Raising a lower bound with batches of operators: 5 electrons in 5 orbitals of Cu(NH₃)₄²⁺ with its Cu–N14 bond stretched to 2.50 Å

Cu(NH₃)₄²⁺, square planar at the metal, with its Cu–N14 bond stretched from 1.96 to 2.50 Å. Bond lengths in Å: N14–H16, N14–H17 1.02. We keep 5 electrons in 5 atom-centred combinations of ROHF/def2-SVP orbitals of the doublet, and freeze the other 62. They are 1 = sp(N14→H16), 2 = s(H16), 3 = sp(N14→H17), 4 = s(H17), 5 = d(Cu).

Let a_p and b_p remove an up and a down electron from orbital p, and E_pq = a_p†a_q + b_p†b_q. Then H = Σ h_pq E_pq + ½ Σ (pq|rs) (E_pq E_rs − δ_qr E_ps) is defined by these rounded integrals, with h_pq = h_qp and (pq|rs) = (qp|rs) = (rs|pq). Any others are set to zero. That can drop small repulsion integrals, apart from their mean field, which we add to h. With that and the rounding, this H is only a model of the active space. Energies are in millihartree.
h11 = −2911, h22 = −2094, h33 = −2911, h44 = −2094, h55 = −1860, h12 = −435, h13 = −180, h14 = −81, h15 = −2, h23 = −81, h24 = −45, h25 = −3, h34 = −435, h35 = −2, h45 = −3
(11|11) = 929, (11|22) = 529, (11|33) = 740, (11|44) = 403, (11|55) = 208, (22|22) = 795, (22|33) = 403, (22|44) = 282, (22|55) = 171, (33|33) = 929, (33|44) = 529, (33|55) = 208, (44|44) = 795, (44|55) = 171, (55|55) = 1022
(12|12) = 19, (13|13) = 71, (14|14) = 6, (23|23) = 6, (34|34) = 19
(11|12) = 3, (11|13) = 31, (11|14) = 24, (11|15) = 2, (11|23) = 10, (11|24) = −6, (11|34) = −25, (11|35) = −4, (11|45) = 2, (22|12) = 35, (22|13) = 23, (22|14) = 14, (22|23) = −13, (22|24) = −9, (22|25) = −4, (22|34) = −4, (22|35) = −3, (33|12) = −25, (33|13) = 31, (33|14) = 10, (33|15) = −4, (33|23) = 24, (33|24) = −6, (33|25) = 2, (33|34) = 3, (33|35) = 2, (44|12) = −4, (44|13) = 23, (44|14) = −13, (44|15) = −3, (44|23) = 14, (44|24) = −9, (44|34) = 35, (44|45) = −4, (55|13) = −7, (55|14) = 2, (55|15) = 2, (55|23) = 2, (55|25) = 3, (55|35) = 2, (55|45) = 3
(12|13) = 7, (12|23) = −3, (12|34) = 3, (13|14) = −5, (13|23) = −5, (13|34) = 7, (14|34) = −3

E₀ is the lowest energy of this finite-basis H for 5 electrons with total spin 1/2. ⟨H⟩ is linear in the moments γ_pq = ⟨E_pq⟩ and Γ(pq|rs) = ⟨E_pq E_rs⟩ − δ_qr γ_ps, the spin-free one- and two-electron reduced density matrices (RDMs). As H is real, we can take the state to be real, with γ_pq = γ_qp and Γ(pq|rs) = Γ(rs|pq) = Γ(qp|sr). Minimizing ⟨H⟩ over all values of the moments that meet a chosen set of necessary conditions is a semidefinite program, and gives a lower bound (the variational 2-RDM method, or bootstrap).

Our operators are the excitations E_pq, the triplet excitations M_pq = √6 b_p†a_q, the singlet pairs S_pq = b_q a_p + b_p a_q, the triplet pairs T_pq = √6 a_q a_p, the hole pairs S† and T†, and c_p = √2 a_p and c†. The square roots only clear fractions. Averaging a state over all directions of its spin leaves γ and Γ unchanged, so we always do so, for trial states too. Then γ and Γ determine the averages of our operators' products, through ⟨a_p†a_q⟩ = γ_pq/2, ⟨a_p†b_r†b_s a_q⟩ = [2Γ(pq|rs) + Γ(ps|rq)]/6 and ⟨a_p†a_r†a_s a_q⟩ = [Γ(pq|rs) − Γ(ps|rq)]/6, and the same with a and b exchanged.

The N-representability conditions that we impose are:
- Sum rules, two for the number of electrons and one for the total spin: Σ γ_pp = 5, Σ_r Γ(pq|rr) = 4γ_pq and Σ Γ(pq|qp) = −4.
- The square O†O has ⟨O†O⟩ ≥ 0 for every real combination O of the operators in a chosen basis, so that their moment matrix ⟨A†B⟩ is positive semidefinite. It has a block for each type of operator, and the constant 1 counts as type E. Complete blocks give the P (S, T), Q (S†, T†) and G (E, M) conditions.

For a cubic operator O, the three-body terms cancel in the anticommutator {O†, O} = O†O + OO†, which we take as its square. So ⟨{O†, O}⟩ ≥ 0 is one more condition on the same moments (Erdahl). Cubic operators in the basis get blocks of their own, with entries ⟨{A†, B}⟩. The blocks Ec and Ma hold the products E_pq c_r (spin 1/2) and M_pq a_r (spin 3/2), and if complete they give the T2 condition. Sc and Ta hold S_pq c_r (spin 1/2) and T_pq a_r (spin 3/2), and give T1. Not all are independent, as S_pq c_r + S_qr c_p + S_rp c_q = 0.

This H is small enough to diagonalize, so we do that first. To make a trial state, we take the main kets of the exact lowest state, and optimize and round their amplitudes. This trial state, which we don't normalize, gives an upper bound. In its kets, pq creates the singlet pair a_p†b_q† + a_q†b_p†, pp creates a_p†b_p†, and a lone p creates a_p†.
ψ = 500|11 33 5⟩ + 477|11 34 5⟩ + 477|12 33 5⟩ + 425|12 34 5⟩ + 312|11 44 5⟩ + 312|22 33 5⟩ + 246|12 44 5⟩ + 246|22 34 5⟩ + 129|22 44 5⟩ + 17|13 24 5⟩ − 13|11 22 5⟩ − 13|33 44 5⟩ − 12|13 22 5⟩ − 12|13 44 5⟩ − 11|14 22 5⟩ − 11|23 44 5⟩ − 3|11 55 4⟩ − 3|33 55 2⟩ − 2|11 33 2⟩ − 2|11 33 4⟩ − 2|11 34 2⟩ − 2|12 33 4⟩ − 2|12 55 4⟩ − 2|34 55 2⟩ − |12 55 3⟩ − |34 55 1⟩
Its energy is U ≈ −9781.570, and its correlation energy, counted from the determinant of its most occupied natural orbitals, is 34. The orbitals hold 1.25, 0.75, 1.25, 0.75 and 1.00 electrons. By the gap we mean U minus the lower bound, and by a gain or loss a rise or fall of the lower bound. We also use E₀ to judge our progress and decide when to stop.

We start with every linear and quadratic operator in the basis. The bound is then −9782.560.

For a large molecule, one solve for each operator is too slow, so here we add batches of up to 6. A candidate is an operator or small group that would give its block a negative eigenvalue at the minimizer, and its square is that of the lowest eigenvector. In each round we shortlist up to 80 candidates, by cheap estimates that use ψ. Choices are made before rounding, and ties or very near ties are broken arbitrarily. Gains, losses and computed bounds follow from the rounded gaps, so a very small gain or loss shows as zero. Moments, matrix entries, weights and other diagnostics are each rounded from unrounded values, so they can disagree in the last digits, or show as zero when small. Numbers are computed in floating point unless they are called proved. Proved bounds are rounded outwards, and the windows between them come from the printed numbers, as do percentages. By the minimizer we mean the optimal moments, taken near their analytic centre if they aren't unique.

If a square averages to −v at the minimizer, forcing it up to zero should raise the bound by about kv²/2, where k is its stiffness. A new operator often gains more than that, since it allows other squares too. One extra solve gives the stiffness of every square: 1/k = gᵀ(∇²Φ)⁻¹g, where g is the gradient of that average with respect to the independent moments, and Φ = −μ Σ log det is the interior-point solver's barrier, summed over the blocks and scalar inequalities, at the central path's point with μ = gap/200.

Candidates can overlap, if they push the minimizer the same way. With C_ij = g_iᵀ(∇²Φ)⁻¹g_j, the overlap of two is C_ij/√(C_ii C_jj), and a batch's joint estimate is the maximum of w·v − wᵀCw/2 over weights w ≥ 0. We fill batches in several ways: by violation per operator, by estimate per operator, by whatever adds most to the joint estimate per operator, and by estimate within each of the two most promising blocks, if that gives a full batch that is new. To offset the factors √6, we divide the violations in blocks Ma and Ta by 1.5 before comparing them. We then solve again for each batch and keep the best. The gains of single candidates and pairs are shown only for comparison, and the pairs are mostly those with the lowest and highest overlaps.

Round 1. The gap is 0.990.
The candidates in any of the batches:
add | lowest eigenvector of the enlarged matrix | eigenvalue −v | eigenvector's square in ψ | k | kv²/2 | gain
S11c2, S13c4 | S11c2 − 0.05 S13c4 | −0.00045 | 0.0012 | 58000 | 0.006 | 0.004
S13c2, S33c4 | S33c4 − 0.05 S13c2 | −0.00045 | 0.0012 | 58000 | 0.006 | 0.004
S55c1, S55c2 | 0.8 S55c2 − 0.6 S55c1 | −0.0042 | 0.00007 | 2700 | 0.024 | 0.025
S55c2 | S55c2 | −0.00072 | 0.00010 | 53000 | 0.014 | 0.013
S55c3, S55c4 | 0.8 S55c4 − 0.6 S55c3 | −0.0042 | 0.00007 | 2700 | 0.024 | 0.025
S55c4 | S55c4 | −0.00072 | 0.00010 | 53000 | 0.014 | 0.013
T12a3, T12a4 | 0.8 T12a3 + 0.6 T12a4 | −0.0017 | 0.00002 | 17000 | 0.025 | 0.025
T12a3, T13a4 | 0.7 T12a3 − 0.7 T13a4 | −0.0011 | 0.00002 | 37000 | 0.022 | 0.024
T13a4, T23a4 | 0.8 T13a4 + 0.6 T23a4 | −0.0017 | 0.00002 | 17000 | 0.025 | 0.025
Some pairs of them:
one | other | overlap | gain from both
S11c2, S13c4 | T12a3, T13a4 | 0.01 | 0.028
S13c2, S33c4 | T12a3, T12a4 | −0.09 | 0.030
S55c1, S55c2 | T13a4, T23a4 | 0.92 | 0.026
S55c3, S55c4 | T12a3, T12a4 | 0.92 | 0.026
The batches:
filled by | candidates | sum of estimates | joint estimate | gain
most violated | S55c1, S55c2; S55c3, S55c4; T12a3, T12a4 | 0.073 | 0.041 | 0.042
highest estimates | S55c2; S55c4; T12a3, T12a4; T13a4, T23a4 | 0.078 | 0.038 | 0.071
best joint estimate | S55c2; S55c4; T12a3, T13a4; S11c2, S13c4 | 0.056 | 0.044 | 0.035
block Sc only | S55c2; S55c4; S11c2, S13c4; S13c2, S33c4 | 0.040 | 0.035 | 0.041
We keep S55c2, S55c4, T12a3, T12a4, T13a4 and T23a4.

The dual solution is a certificate: it writes ⟨H⟩ as the bound plus nonnegative terms, such as weighted squares. A term's slack is its value in ψ, so the slacks add up to the gap and show where the bound, or ψ, falls short. In a tight certificate, an operator's square can therefore have a large weight only if the operator nearly annihilates ψ. A certificate's split into squares isn't unique, so squares that we quote in different places can come from different splits.

Round 2. The gap is 0.919.
Terms with most slack, taking at most one from each block: the square of E22 − E44 + 0.94 E11 − 0.94 E33 + … with weight 95 has 0.38; the square of M11 − M33 + 0.55 M22 − 0.55 M44 + … with weight 24 has 0.18.
The candidates in any of the batches:
add | eigenvector | −v | in ψ | k | kv²/2 | gain
M11a4, M12a3, M31a2, M33a4 | 0.7 M33a4 − 0.6 M31a2 + 0.3 M12a3 − 0.3 M11a4 | −0.0028 | 0.0015 | 44000 | 0.17 | 0.143
M21a2, M41a4 | M21a2 − 0.025 M41a4 | −0.00033 | 0.0011 | 110000 | 0.006 | 0.009
S15c2, S25c1, S35c2, S45c1 | 0.6 S15c2 − 0.6 S25c1 − 0.4 S35c2 + 0.4 S45c1 + … | −0.015 | 0.0092 | 46 | 0.005 | 0.001
S55c1 | 0.7 S55c1 − 0.7 S55c4 − 0.3 S55c2 | −0.00093 | 0.000069 | 11000 | 0.005 | 0.006
S55c3 | 0.7 S55c3 − 0.7 S55c2 − 0.3 S55c4 | −0.00093 | 0.000069 | 11000 | 0.005 | 0.006
T23a5 | 0.7 T12a4 − 0.5 T13a4 − 0.4 T23a4 − 0.008 T23a5 + … | −0.000080 | 0.000046 | 500000 | 0.002 | 0.002
Some pairs of them:
one | other | overlap | gain from both
M11a4, M12a3, M31a2, M33a4 | M21a2, M41a4 | 0.25 | 0.281
M21a2, M41a4 | S55c3 | −0.13 | 0.018
S55c1 | S55c3 | 0.45 | 0.008
The batches:
filled by | candidates | sum of estimates | joint estimate | gain
most violated | S15c2, S25c1, S35c2, S45c1; S55c1; S55c3 | 0.015 | 0.012 | 0.014
highest estimates | M11a4, M12a3, M31a2, M33a4; S55c1; S55c3 | 0.180 | 0.17 | 0.150
best joint estimate | M11a4, M12a3, M31a2, M33a4; S55c3; T23a5 | 0.177 | 0.18 | 0.151
block Ma only | M11a4, M12a3, M31a2, M33a4; M21a2, M41a4 | 0.176 | 0.17 | 0.281
We keep M11a4, M12a3, M21a2, M31a2, M33a4 and M41a4. To see why M12a3 and M11a4 go together, note that (M12a3)†|11 34 5⟩ = (M11a4)†|12 33 5⟩. These kets have amplitudes 477 and 477 in ψ, so they cancel in the adjoint of M12a3 − M11a4. Its square averages to 0.049 in ψ, against 1.3 for M12a3 alone. The new certificate has M11a4 in the square of M33a4 − 0.61 M31a2 + 0.31 M12a3 − 0.3 M11a4 − 0.03 M41a4 + …, with weight 93, and its cross terms with M11a4 supply −5.0 of the coefficient −26 of Γ(14|44) in ⟨H⟩.

Round 3. The gap is 0.638.
Slack in each block or other part of the certificate, leaving out any that rounds to zero: E 0.30, M 0.13, S 0.06, S† 0.05, T† 0.03, Ma 0.07.
Terms with most slack: the square of E22 − 0.97 E44 − 0.87 E33 + 0.58 E11 + … with weight 83 has 0.14; the square of M12 + 0.82 M43 + 0.61 M21 + 0.55 M34 + … with weight 7.0 has 0.08.
The candidates in any of the batches:
add | eigenvector | −v | in ψ | k | kv²/2 | gain
M11a3, M21a3 | 0.5 M31a2 + 0.5 M12a3 − 0.5 M33a4 + 0.4 M21a3 + … | −0.0045 | 0.00016 | 16000 | 0.16 | 0.111
M12a4, M21a4 | 0.6 M31a2 − 0.5 M33a4 + 0.5 M21a2 − 0.3 M12a4 + … | −0.0015 | 0.00083 | 20000 | 0.023 | 0.036
M22a4 | 0.6 M11a4 − 0.5 M33a4 + 0.4 M22a4 − 0.3 M21a2 + … | −0.00052 | 0.00036 | 84000 | 0.011 | 0.022
M42a3 | 0.6 M21a2 − 0.6 M33a4 + 0.3 M42a3 − 0.3 M12a3 + … | −0.00070 | 0.00066 | 48000 | 0.012 | 0.020
S11c2, S33c2, S44c1, S44c2 | 0.9 S11c2 − 0.3 S44c2 + 0.3 S33c2 − 0.2 S44c1 + … | −0.0026 | 0.0021 | 11000 | 0.037 | 0.029
S15c3 | S55c4 − 0.3 S55c2 − 0.019 S15c3 | −0.00031 | 0.00028 | 56000 | 0.003 | 0.003
S15c4, S25c3, S35c4, S45c3 | 0.6 S35c4 − 0.6 S45c3 − 0.3 S15c4 + 0.3 S25c3 + … | −0.0092 | 0.0075 | 32 | 0.001 | 0.006
S55c1 | 0.7 S55c1 − 0.6 S55c4 − 0.4 S55c2 | −0.0012 | 0.00007 | 6700 | 0.005 | 0.007
S55c3 | 0.6 S55c3 − 0.6 S55c4 − 0.5 S55c2 | −0.0013 | 0.00007 | 10000 | 0.008 | 0.010
Some pairs of them:
one | other | overlap | gain from both
M11a3, M21a3 | M22a4 | −0.29 | 0.187
M11a3, M21a3 | S11c2, S33c2, S44c1, S44c2 | 0.61 | 0.112
S11c2, S33c2, S44c1, S44c2 | S15c4, S25c3, S35c4, S45c3 | 0.01 | 0.034
S55c1 | S55c3 | 0.45 | 0.015
The batches:
filled by | candidates | sum of estimates | joint estimate | gain
most violated | S15c4, S25c3, S35c4, S45c3; M11a3, M21a3 | 0.161 | 0.16 | 0.118
highest estimates | M11a3, M21a3; M42a3; M22a4; M12a4, M21a4 | 0.206 | 0.24 | 0.243
best joint estimate | M11a3, M21a3; M22a4; S55c1; S15c3; M42a3 | 0.191 | 0.27 | 0.234
block Sc only | S11c2, S33c2, S44c1, S44c2; S55c3; S55c1 | 0.050 | 0.046 | 0.043
We keep M11a3, M12a4, M21a3, M21a4, M22a4 and M42a3. Note that (M11a4)†|12 33 5⟩ = −(M22a4)†|12 33 5⟩. So this ket of ψ is annihilated by the adjoint of M11a4 + M22a4. Its square averages to 0.003 in ψ, against 1.6 for M11a4 alone. The new certificate has M22a4 in the square of M33a4 − 0.75 M31a2 − 0.41 M11a4 − 0.29 M22a4 + …, with weight 68.

Round 4. The gap is 0.395.
Slack by part: E 0.223, M 0.017, S 0.020, S† 0.036, T 0.002, T† 0.027, Ma 0.069, Sc 0.001.
Terms with most slack: the square of E33 + 0.78 E44 − 0.7 E22 − 1.35 + … with weight 151 has 0.11; the square of M33a4 − 0.76 M31a2 − 0.45 M11a4 − 0.2 M22a4 + … with weight 89 has 0.06; the square of T12† + 0.97 T34† − 0.17 T23† + 0.09 T14† + … with weight 99 has 0.027.
The candidates in any of the batches:
add | eigenvector | −v | in ψ | k | kv²/2 | gain
M12a5 | 0.9 M21a2 − 0.3 M31a2 + 0.2 M42a3 − 0.011 M12a5 + … | −0.00016 | 0.00014 | 340000 | 0.004 | 0.006
M13a4 | 0.6 M12a3 − 0.4 M13a4 + 0.4 M21a3 − 0.3 M31a2 + … | −0.00027 | 0.00010 | 58000 | 0.002 | 0.004
M22a3 | 0.7 M12a3 − 0.5 M22a3 + 0.4 M21a3 + 0.3 M21a4 + … | −0.00044 | 0.000075 | 61000 | 0.006 | 0.011
M23a4 | 0.8 M23a4 − 0.4 M21a2 + 0.2 M41a4 − 0.2 M42a3 + … | −0.0015 | 0.00020 | 45000 | 0.051 | 0.076
M31a4 | 0.6 M21a4 − 0.5 M33a4 + 0.4 M12a4 − 0.018 M31a4 + … | −0.00031 | 0.00023 | 110000 | 0.005 | 0.011
M41a2 | 0.6 M41a2 + 0.6 M21a4 + 0.3 M12a4 + 0.2 M11a3 + … | −0.0010 | 0.00011 | 11000 | 0.006 | 0.007
M41a3 | 0.5 M21a4 − 0.5 M33a4 + 0.4 M12a4 + 0.02 M41a3 + … | −0.00035 | 0.00021 | 130000 | 0.008 | 0.015
M43a4 | 0.6 M33a4 − 0.5 M43a4 + 0.5 M12a3 − 0.3 M11a4 + … | −0.00028 | 0.00027 | 60000 | 0.002 | 0.011
M51a2 | 0.6 M51a2 + 0.4 M21a4 + 0.3 M12a3 + 0.3 M21a3 + … | −0.0038 | 0.0011 | 230 | 0.002 | 0.004
M53a4 | 0.8 M53a4 − 0.4 M33a4 + 0.2 M21a3 + 0.2 M11a4 + … | −0.0035 | 0.0014 | 130 | 0.001 | 0.004
S11c5, S15c2, S22c5, S25c1 | 0.8 S25c1 − 0.4 S15c2 − 0.4 S22c5 + 0.4 S11c5 + … | −0.015 | 0.0048 | 8.3 | 0.001 | 0.002
S15c3 | 0.9 S55c4 − 0.4 S55c2 − 0.019 S15c3 | −0.00035 | 0.00026 | 82000 | 0.005 | 0.005
S25c4 | 0.9 S55c4 − 0.5 S55c2 − 0.016 S25c4 | −0.00025 | 0.00020 | 110000 | 0.003 | 0.003
S35c1 | 0.8 S55c4 − 0.6 S55c2 + 0.018 S35c1 | −0.00028 | 0.00026 | 77000 | 0.003 | 0.003
S45c2 | 0.9 S55c4 − 0.5 S55c2 + 0.015 S45c2 | −0.00021 | 0.00020 | 91000 | 0.002 | 0.002
S55c1 | 0.6 S55c1 − 0.6 S55c2 − 0.4 S55c4 | −0.00080 | 0.000065 | 7500 | 0.002 | 0.002
S55c3 | 0.8 S55c4 − 0.6 S55c3 + 0.2 S55c2 | −0.0012 | 0.00007 | 9400 | 0.007 | 0.006
Some pairs of them:
one | other | overlap | gain from both
M23a4 | S55c3 | 0.18 | 0.080
M31a4 | M41a3 | 0.99 | 0.035
M51a2 | M53a4 | −0.54 | 0.007
S35c1 | S45c2 | 0.78 | 0.003
The batches:
filled by | candidates | sum of estimates | joint estimate | gain
most violated | S11c5, S15c2, S22c5, S25c1; M51a2; M53a4 | 0.004 | 0.005 | 0.009
highest estimates | M23a4; M41a3; S55c3; M22a3; M31a4; M41a2 | 0.083 | 0.058 | 0.117
best joint estimate | M23a4; M41a3; M12a5; S15c3; M13a4; M43a4 | 0.072 | 0.068 | 0.115
block Ma only | M23a4; M41a3; M22a3; M31a4; M41a2; M12a5 | 0.080 | 0.061 | 0.124
block Sc only | S55c3; S15c3; S25c4; S35c1; S55c1; S45c2 | 0.022 | 0.010 | 0.015
We keep M12a5, M22a3, M23a4, M31a4, M41a2 and M41a3.

Round 5. The gap is 0.271.
Slack by part: E 0.195, M 0.013, S 0.008, S† 0.011, T 0.004, T† 0.024, Ma 0.016.
The candidates in any of the batches:
add | eigenvector | −v | in ψ | k | kv²/2 | gain
M11a2 | 0.7 M33a4 + 0.6 M11a2 − 0.3 M11a4 + 0.2 M12a3 + … | −0.00023 | 0.000053 | 100000 | 0.003 | 0.007
M31a3 | 0.7 M21a2 − 0.4 M41a4 + 0.3 M33a4 − 0.3 M31a3 + … | −0.00021 | 0.000053 | 85000 | 0.002 | 0.005
M32a3 | 0.7 M33a4 + 0.5 M31a4 − 0.3 M11a4 − 0.2 M32a3 + … | −0.00060 | 0.000037 | 22000 | 0.004 | 0.011
M32a4 | 0.7 M33a4 − 0.3 M11a4 + 0.3 M42a3 + 0.3 M32a4 + … | −0.00053 | 0.000039 | 19000 | 0.003 | 0.005
M42a4 | 0.7 M33a4 + 0.4 M31a4 − 0.3 M11a4 + 0.2 M42a4 + … | −0.00063 | 0.000048 | 30000 | 0.006 | 0.014
M42a5 | 0.5 M31a2 − 0.5 M33a4 − 0.3 M21a2 − 0.006 M42a5 + … | −0.000034 | 0.000052 | 830000 | <0.001 | 0.002
M43a4 | 0.7 M43a4 + 0.4 M22a3 − 0.4 M33a4 + 0.3 M11a3 + … | −0.00070 | 0.000052 | 40000 | 0.010 | 0.016
M51a2 | 0.6 M31a2 + 0.5 M51a2 − 0.4 M41a2 + 0.3 M21a2 + … | −0.0024 | 0.00058 | 400 | 0.001 | 0.005
M53a4 | 0.8 M53a4 − 0.4 M23a4 + 0.3 M11a4 − 0.2 M33a4 + … | −0.0055 | 0.0013 | 100 | 0.002 | 0.004
S15c3 | 0.9 S55c4 − 0.4 S55c2 − 0.016 S15c3 | −0.00015 | 0.00020 | 64000 | 0.001 | 0.000
S33c5, S35c4, S44c5, S45c3 | 0.7 S35c4 − 0.4 S44c5 + 0.4 S33c5 − 0.3 S45c3 + … | −0.021 | 0.0064 | 6.1 | 0.001 | 0.001
S55c3 | 0.8 S55c4 − 0.6 S55c3 − 0.09 S55c2 | −0.00039 | 0.000071 | 12000 | 0.001 | 0.000
T34a5 | 0.9 T34a5 + 0.3 T12a3 + 0.3 T13a4 + 0.09 T12a4 + … | −0.0031 | 0.0015 | 73 | <0.001 | 0.000
Some pairs of them:
one | other | overlap | gain from both
M32a3 | M42a4 | 0.98 | 0.015
M32a4 | S15c3 | −0.09 | 0.007
M51a2 | T34a5 | −0.70 | 0.006
M53a4 | T34a5 | 0.92 | 0.004
The batches:
filled by | candidates | sum of estimates | joint estimate | gain
most violated | S33c5, S35c4, S44c5, S45c3; M53a4; T34a5 | 0.003 | 0.003 | 0.006
highest estimates | M43a4; M42a4; M32a3; M11a2; M32a4; M31a3 | 0.028 | 0.015 | 0.042
best joint estimate | M43a4; M42a4; M51a2; M53a4; M11a2; M42a5 | 0.022 | 0.021 | 0.043
block Sc only | S55c3; S15c3; S33c5, S35c4, S44c5, S45c3 | 0.003 | 0.002 | 0.006
We keep M11a2, M42a4, M42a5, M43a4, M51a2 and M53a4. Note that (M31a4)†|12 33 5⟩ = −(M42a4)†|11 34 5⟩. These kets have amplitudes 477 and 477 in ψ, so they cancel in the adjoint of M31a4 + M42a4. Its square averages to 0.067 in ψ, against 1.3 for M31a4 alone.

Round 6. The gap is 0.228.
The candidates in any of the batches:
add | eigenvector | −v | in ψ | k | kv²/2 | gain
M14a5 | 0.7 M23a4 + 0.4 M21a4 − 0.4 M43a4 − 0.008 M14a5 + … | −0.000094 | 0.000075 | 590000 | 0.003 | 0.005
M23a5 | 0.7 M23a4 + 0.4 M21a4 − 0.4 M43a4 + 0.007 M23a5 + … | −0.000075 | 0.000063 | 670000 | 0.002 | 0.004
M32a3 | 0.5 M51a2 + 0.5 M53a4 − 0.5 M32a3 − 0.4 M42a4 + … | −0.0014 | 0.00024 | 1900 | 0.002 | 0.008
M32a4 | 0.5 M42a3 − 0.4 M11a2 − 0.4 M41a2 + 0.3 M32a4 + … | −0.00027 | 0.000086 | 55000 | 0.002 | 0.010
M34a5 | 0.7 M43a4 + 0.4 M22a3 + 0.3 M33a4 − 0.008 M34a5 + … | −0.000086 | 0.000072 | 790000 | 0.003 | 0.005
M51a4, M52a3 | 0.6 M51a2 + 0.6 M53a4 + 0.3 M51a4 − 0.3 M52a3 + … | −0.0056 | 0.0044 | 70 | 0.001 | 0.005
M52a3 | 0.5 M51a2 + 0.5 M53a4 − 0.3 M43a4 − 0.009 M52a3 + … | −0.00012 | 0.00034 | 230000 | 0.002 | 0.004
S14c3, S24c3, S33c1, S44c1 | 0.6 S44c1 + 0.5 S24c3 − 0.4 S14c3 − 0.4 S33c1 + … | −0.00033 | 0.00030 | 160000 | 0.009 | 0.013
S15c4, S25c3, S35c4, S45c3 | 0.6 S35c4 − 0.6 S45c3 − 0.4 S15c4 + 0.4 S25c3 + … | −0.010 | 0.0071 | 22 | 0.001 | 0.002
S35c4, S45c3 | 0.9 S55c2 − 0.3 S35c4 + 0.3 S45c3 − 0.09 S55c4 | −0.00093 | 0.00046 | 1400 | 0.001 | 0.001
Some pairs of them:
one | other | overlap | gain from both
M14a5 | M23a5 | 0.86 | 0.005
M32a3 | S15c4, S25c3, S35c4, S45c3 | −0.01 | 0.009
M51a4, M52a3 | S15c4, S25c3, S35c4, S45c3 | 0.99 | 0.005
The batches:
filled by | candidates | sum of estimates | joint estimate | gain
most violated | S15c4, S25c3, S35c4, S45c3; M51a4, M52a3 | 0.002 | 0.001 | 0.005
highest estimates | M34a5; M14a5; S14c3, S24c3, S33c1, S44c1 | 0.015 | 0.013 | 0.023
best joint estimate | M34a5; S14c3, S24c3, S33c1, S44c1; M32a3 | 0.014 | 0.013 | 0.027
block Sc only | S14c3, S24c3, S33c1, S44c1; S35c4, S45c3 | 0.010 | 0.009 | 0.015
block Ma only | M34a5; M14a5; M32a4; M32a3; M23a5; M52a3 | 0.014 | 0.009 | 0.028
We keep M14a5, M23a5, M32a3, M32a4, M34a5 and M52a3. Note that (M31a4)†|12 33 5⟩ = (M32a3)†|11 34 5⟩. These kets have amplitudes 477 and 477 in ψ, so they cancel in the adjoint of M31a4 − M32a3. Its square averages to 0.049 in ψ, against 1.3 for M31a4 alone. The new certificate has M32a3 in the square of M31a2 − 0.88 M43a4 − 0.87 M33a4 − 0.84 M11a2 + 0.6 M31a4 − 0.53 M32a3 + …, with weight 19, and its cross terms with M32a3 supply 33 of the coefficient 71 of Γ(13|31) in ⟨H⟩.

Round 7. The gap is 0.200.
Slack by part: E 0.127, M 0.002, S 0.008, S† 0.011, T† 0.011, Ma 0.041.
Terms with most slack: the square of E11 − 0.95 E44 − 0.93 E34 + 0.79 E33 + … with weight 101 has 0.05; the square of M53a4 + M51a2 − 0.11 M31a4 − 0.08 M11a2 + … with weight 27 has 0.026; the square of T12† + 0.99 T34† − 0.14 T23† + 0.13 T14† + … with weight 43 has 0.011.
The off-diagonal moments that lower the minimizer's energy most, relative to ψ, are γ13 = −0.0104 (−0.0109 in ψ; coefficient −360 in ⟨H⟩, counting every term with this moment), Γ(13|31) = −0.7798 (−0.7787 in ψ; coefficient 71 in ⟨H⟩), Γ(15|33) = 0.009 (0.004 in ψ; coefficient −8 in ⟨H⟩) and Γ(11|35) = 0.008 (0.004 in ψ; coefficient −8 in ⟨H⟩).
The candidates in any of the batches:
add | eigenvector | −v | in ψ | k | kv²/2 | gain
M13a4 | 0.8 M13a4 + 0.4 M53a4 + 0.3 M51a2 − 0.2 M23a4 + … | −0.00027 | 0.00017 | 30000 | 0.001 | 0.006
M31a3 | 0.5 M21a2 − 0.4 M31a3 + 0.3 M33a4 − 0.3 M31a4 + … | −0.00023 | 0.00014 | 63000 | 0.002 | 0.006
M32a5 | 0.6 M41a2 + 0.5 M31a2 − 0.4 M42a3 − 0.009 M32a5 + … | −0.00010 | 0.000095 | 460000 | 0.002 | 0.006
M41a5 | 0.7 M41a2 + 0.5 M31a2 − 0.4 M42a3 + 0.009 M41a5 + … | −0.00010 | 0.00010 | 540000 | 0.003 | 0.006
M43a5 | 0.7 M33a4 − 0.4 M11a4 − 0.3 M43a4 − 0.005 M43a5 + … | −0.000011 | 0.000038 | 2200000 | <0.001 | 0.001
M51a4 | 0.7 M53a4 + 0.7 M51a2 + 0.1 M31a4 + 0.1 M51a4 + … | −0.00053 | 0.00095 | 830 | <0.001 | 0.001
M51a5 | 0.6 M41a2 − 0.4 M31a2 + 0.3 M21a4 − 0.017 M51a5 + … | −0.00079 | 0.00089 | 2200 | 0.001 | 0.005
M52a5 | 0.8 M31a2 − 0.4 M12a3 + 0.3 M11a4 − 0.016 M52a5 + … | −0.00073 | 0.00086 | 2100 | 0.001 | 0.002
M53a5 | 0.8 M23a4 − 0.4 M42a3 − 0.2 M53a4 − 0.014 M53a5 + … | −0.00050 | 0.00057 | 3800 | <0.001 | 0.004
M54a5 | 0.6 M23a4 + 0.5 M31a4 + 0.3 M41a3 − 0.013 M54a5 + … | −0.00043 | 0.00055 | 4300 | <0.001 | 0.002
Some pairs of them:
one | other | overlap | gain from both
M32a5 | M41a5 | 0.91 | 0.007
M32a5 | M51a5 | 0.04 | 0.010
M51a4 | M53a5 | −0.28 | 0.005
M52a5 | M53a5 | 0.90 | 0.005
The batches:
filled by | candidates | sum of estimates | joint estimate | gain
most violated | M51a5; M52a5; M51a4; M53a5; M54a5; M13a4 | 0.003 | 0.002 | 0.016
highest estimates | M41a5; M32a5; M31a3; M13a4; M51a5; M52a5 | 0.010 | 0.006 | 0.022
best joint estimate | M41a5; M13a4; M31a3; M52a5; M43a5; M51a4 | 0.007 | 0.006 | 0.020
We keep M13a4, M31a3, M32a5, M41a5, M51a5 and M52a5.

With 42 operators added, the bound is −9781.748 and the gap is 0.178. We stop here, because none of the batches that we try next would close even a twentieth of the gap.

Gains from completing one block: Ec → 0.153; Ma → 0.008; Sc → 0.106; Ta → 0.004.
Completing every cubic block would leave a gap of 0.024.

The sum-of-squares certificate for the conditions that we chose, rounded to rational numbers and verified in exact arithmetic, proves E₀ ≥ −9781.748. These are some of its main squares:
weight | operator | slack
527 | E33 + 0.88 E11 + 0.65 E22 − 3.09 + … | 0.018
62 | M41a2 − 0.28 M21a2 + 0.27 M31a4 + 0.23 M31a3 + … | 0.003
62 | M23a4 − 0.34 M43a4 − 0.23 M22a3 − 0.22 M11a3 + … | 0.003
44 | M33a4 + 0.6 M21a2 + 0.58 M11a2 − 0.45 M41a4 + … | 0.003
38 | M31a2 − 0.62 M42a3 − 0.38 M32a4 − 0.21 M32a3 + … | 0.003
24 | M11a2 + 0.85 M43a4 + 0.61 M22a3 + 0.48 M32a3 + … | 0.003
Note that (M42a3)†|11 44 5⟩ = −(M32a4)†|11 33 5⟩. These kets have amplitudes 312 and 500 in ψ, so they cancel in the adjoint of M42a3 + 0.62 M32a4. Its square averages to 0.42 in ψ, against 1.3 for M42a3 alone.

With the trial state, we have proved −9781.748 ≤ E₀ ≤ −9781.569, a window of 0.179, or 0.53% of ψ's correlation energy. Our earlier diagonalization gave E₀ ≈ −9781.592, so the lower bound is off by 0.156 and the upper by 0.023.